Weighted clusters for the spin-1/2 Heisenberg model in a field on a modulated checkerboard lattice, J = (0.3, 0.2, 0.4, 1), h = 0.6

Spins 1/2 sit on an infinite checkerboard lattice with a periodic pattern of couplings. Its 2D cell has four sites (A, B1, B2, C), and B1(1,0) is B1 shifted by (1,0) cells. Each cell's twelve bonds form four symmetry classes:
class 1, J₁ = 0.3: A–B1, A–B1(1,0), A–B2, A–B2(0,1) (making a connected net)
class 2, J₂ = 0.2: B1–B2, B1–B2(−1,1) (making chains)
class 3, J₃ = 0.4: B1–C, B1–C(0,1), B2–C, B2–C(1,0) (making a connected net)
class 4, J₄ = 1: A–C, A–C(1,1) (making chains)
H = Σ J Sᵢ·Sⱼ − h Σ Sᶻᵢ counts each bond once, with h = 0.6 and ħ = 1. Bound the ground-state energy per site, e.

Bounds are rounded outwards (lower ones down, upper ones up), and the levels in the term-by-term sum down. Gaps and percentages come from the printed numbers.

Let c₁, c₂, c₃, c₄ be the means of ⟨S·S⟩ over each class and m(A), m(B), m(C) those of ⟨Sᶻ⟩ over each letter's sites. Then e = 0.3 c₁ + 0.1 c₂ + 0.4 c₃ + 0.5 c₄ − 0.15 m(A) − 0.3 m(B) − 0.15 m(C). Let each bond take the field 0.1875 |J| from an A site, (1/3)|J| from a B site and (1/6)|J| from a C site. One bond splits by its total Sᶻ, with levels −0.075 ± √(0.15² + 0.021875²), −0.003125, 0.153125 in class 1; −0.15, 0.05, −1/60, 7/60 in class 2; −0.1 ± √(0.2² + (1/30)²), 0, 0.2 in class 3; −0.25 ± √(0.5² + (1/96)²), 7/96, 41/96 in class 4. Term by term, e ≥ −0.2266 − (1/2) × 0.15 − 0.3028 − (1/2) × 0.7502 = −0.9795.

Any state bounds e from above. These repeat a unit along the given cell vectors, perhaps with commuting or disjoint gates on top, so that interval arithmetic can evaluate them on the infinite lattice.
optimized unit | repeated by | e ≤
four unentangled spins | (1,0) (0,1) | −0.275 + 10⁻⁶
four spins with 12 commuting gates exp(−iθSᶻSᶻ), one a bond, in local axes | (1,0) (0,1) | −0.3582
one 16-site cluster | (2,0) (1,−2) | −0.3546
one 16-site cluster joined by four 4-site gates | (2,2) (1,−1) | −0.3674

For Anderson's cluster bound, spread one cell's total couplings, 1.2 for c₁, 0.4 for c₂, 1.6 for c₃, 2 for c₄, −0.6 for m(A), −1.2 for m(B) and −0.6 for m(C), over the matching terms in a cluster, to make an operator W. Averaged over its symmetry copies, ⟨W⟩ = 4e in the ground state, so e ≥ λ/4 for its lowest eigenvalue λ. The weights can be tuned, and other terms added with weights that cancel over equivalent places, since neither changes that average. These are six of 50 clusters tried with tuned weights, each the best trade-off of bound and simplicity in its size range, except IV, picked as a weaker contrast:
I, a tetrahedron with one of its twelve neighbours and one further site: A, B1, B2, C, A(−1,−1), C(−1,−1)
II, a tetrahedron with four of its twelve neighbours: A, B1, B2, C, A(−1,−1), C(1,1), B1(0,−1), B2(−1,0)
III, C with its six neighbours and two further sites: C, A, A(−1,−1), C(1,1), C(−1,−1), B1, B2, B1(0,−1), B2(−1,0)
IV, A with its six neighbours and two further sites: A, C, C(1,1), A(1,1), A(−1,−1), B1, B2, B1(1,0), B2(0,1)
V, C with its six neighbours and four further sites: C, A, A(−1,−1), C(1,1), C(−1,−1), A(1,1), A(−2,−2), B1, B2, B1(0,−1), B2(−1,0)
VI, A with its six neighbours and six further sites: A, C, C(1,1), A(1,1), A(−1,−1), B1, B2, B1(1,0), B2(0,1), B1(0,−1), B2(−1,0), B1(1,1), B2(1,1)

The table has certified lower bounds on e, with the number of free weights in brackets. The gap is from a row's best bound to the best trial state's energy, relative to that energy's magnitude, 0.3674.
cluster | sites | bonds by class | equal weights | tuned weights | added pair terms | added three-site terms | gap | seconds
I | 6 | 2+1+2+3 | −0.4471 | −0.3981 (4) | −0.3963 (8) | −0.3961 (10) | 7.8% | 0.3
II | 8 | 4+2+4+3 | −0.4316 | −0.3888 (8) | −0.3887 (20) | −0.3887 (57) | 5.8% | 0.5
III | 9 | 4+2+4+4 | −0.4508 | −0.3801 (2) | −0.3800 (4) | −0.3800 (5) | 3.4% | 0.7
IV | 9 | 4+2+4+4 | −0.4306 | −0.3884 (2) | −0.3881 (4) | −0.3881 (5) | 5.6% | 0.6
V | 11 | 4+2+4+6 | −0.4437 | −0.3787 (4) | −0.3763 (12) | −0.3754 (30) | 2.2% | 2
VI | 13 | 8+4+8+4 | −0.3857 | −0.3760 (6) | −0.3755 (18) | not run | 2.2% | 3
On V, tuned weights close 85% of the gap from −0.4437, added pair terms 3.1% and added three-site terms 1.2%.

Number the sites of VI from 1 to 13. Each row's terms share its weight evenly.
for | terms | equal weight | mean in a ground state of that W | tuned weight
c₁ | 1–6, 1–7, 1–8, 1–9 | 0.6 | 0.174 | 0.764
c₁ | 4–12, 4–13, 5–10, 5–11 | 0.6 | 0.207 | 0.436
c₂ | 6–7, 8–9 | 0.2 | 0.250 | 0.079
c₂ | 10–11, 12–13 | 0.2 | 0.250 | 0.321
c₃ | 2–6, 2–7, 3–8, 3–9 | 0.8 | −0.197 | 0.76
c₃ | 2–10, 2–11, 3–12, 3–13 | 0.8 | −0.192 | 0.84
c₄ | 1–2, 1–3 | 1 | −0.401 | 1.332
c₄ | 2–5, 3–4 | 1 | −0.504 | 0.668
m(A) | 1 | −0.2 | 0.316 | −0.557
m(A) | 4, 5 | −0.4 | 0.361 | −0.043
m(B) | 6, 7, 8, 9 | −0.6 | 0.493 | −0.215
m(B) | 10, 11, 12, 13 | −0.6 | 0.494 | −0.985
m(C) | 2, 3 | −0.6 | −0.242 | −0.6
Equal weights let c₄ be −0.504 on 2–5 but −0.401 on the equivalent 1–2. Tuning gives these two terms the weights 0.33 and 0.67, and both means become −0.429 in a mixture of the tuned W's lowest states. For total Sᶻ = 5/2, 7/2, 9/2, 11/2, 13/2, W's lowest levels are −1.4926, −1.5037, −1.5039, −0.9490, 0.1000, and no other sector goes below the least of them. With these rounded weights, interval Cholesky factorization proves W ≥ −1.5039, so e ≥ −0.3760.

That optimum still tells apart operators that the lattice makes equivalent. Added terms equalize the set below, the best of up to four tried, using one of the twelve further free weights.
added terms | mean beforehand | weight
SˣSˣ + SʸSʸ on 6–9, 7–8 | −0.0003 | −0.234
SˣSˣ + SʸSʸ on 6–11, 7–10, 8–13, 9–12 | 0.008 | 0.234
The 13 earlier weights are now 0.832, 0.368, 0.064, 0.336, 0.832, 0.768, 1.339, 0.661, −0.59, −0.01, −0.498, −0.702, −0.6. With this rounding, W ≥ −1.5023, so e ≥ −0.3756, a gain of 0.0004. The table's −0.3755 comes from a separate certificate, with all 18 free weights tuned to seven decimals.

The best lower bound is the table's entry for V with added three-site terms, whose certificate isn't printed. So −0.3754 ≤ e ≤ −0.3674, which is 0.0924 to 0.1004 below the unentangled state's −0.275. Diagonalizing 16 sites with periods (2,0) (0,2) gives an uncertified −0.3855, which the lower bound rules out for the infinite lattice.
uncertified mean | optimum of cluster V | best trial state | difference × coefficient in e
c₁ | 0.1501 | 0.1888 | 0.0116
c₂ | 0.2500 | 0.2420 | −0.0008
c₃ | −0.2121 | −0.2391 | −0.0108
c₄ | −0.4173 | −0.4053 | 0.0060
m(A) | 0.2980 | 0.3502 | −0.0078
m(B) | 0.4847 | 0.4843 | 0.0001
m(C) | −0.2547 | −0.3187 | 0.0096
The last column adds up to 0.0079, which differs from cluster V's gap of 0.0080 owing to rounding.

Retuning cluster V, without added terms, at other values of h gives these bounds, beside some of its uncertified means:
h | e ≥ | m(A) | m(B) | m(C)
0 | −0.3034 | 0.00 | 0.00 | 0.00
0.2 | −0.3060 | 0.07 | 0.04 | −0.04
0.4 | −0.3297 | 0.20 | 0.48 | −0.20
0.8 | −0.4288 | 0.27 | 0.48 | −0.23
1 | −0.4797 | 0.27 | 0.48 | −0.22
1.4 | −0.5847 | 0.25 | 0.48 | −0.14
Used as a trial state at another h, the original ground state has energy e + (−0.25 m(A) − 0.5 m(B) − 0.25 m(C))(h − 0.6), which can't be below that row's bound. Since e ≤ −0.3674, h = 1.4 gives 0.25 m(A) + 0.5 m(B) + 0.25 m(C) ≤ (−0.5847 + 0.3674)/(−0.8) ≤ 0.272 and h = 0.4 gives 0.25 m(A) + 0.5 m(B) + 0.25 m(C) ≥ (−0.3297 + 0.3674)/0.2 ≥ 0.188.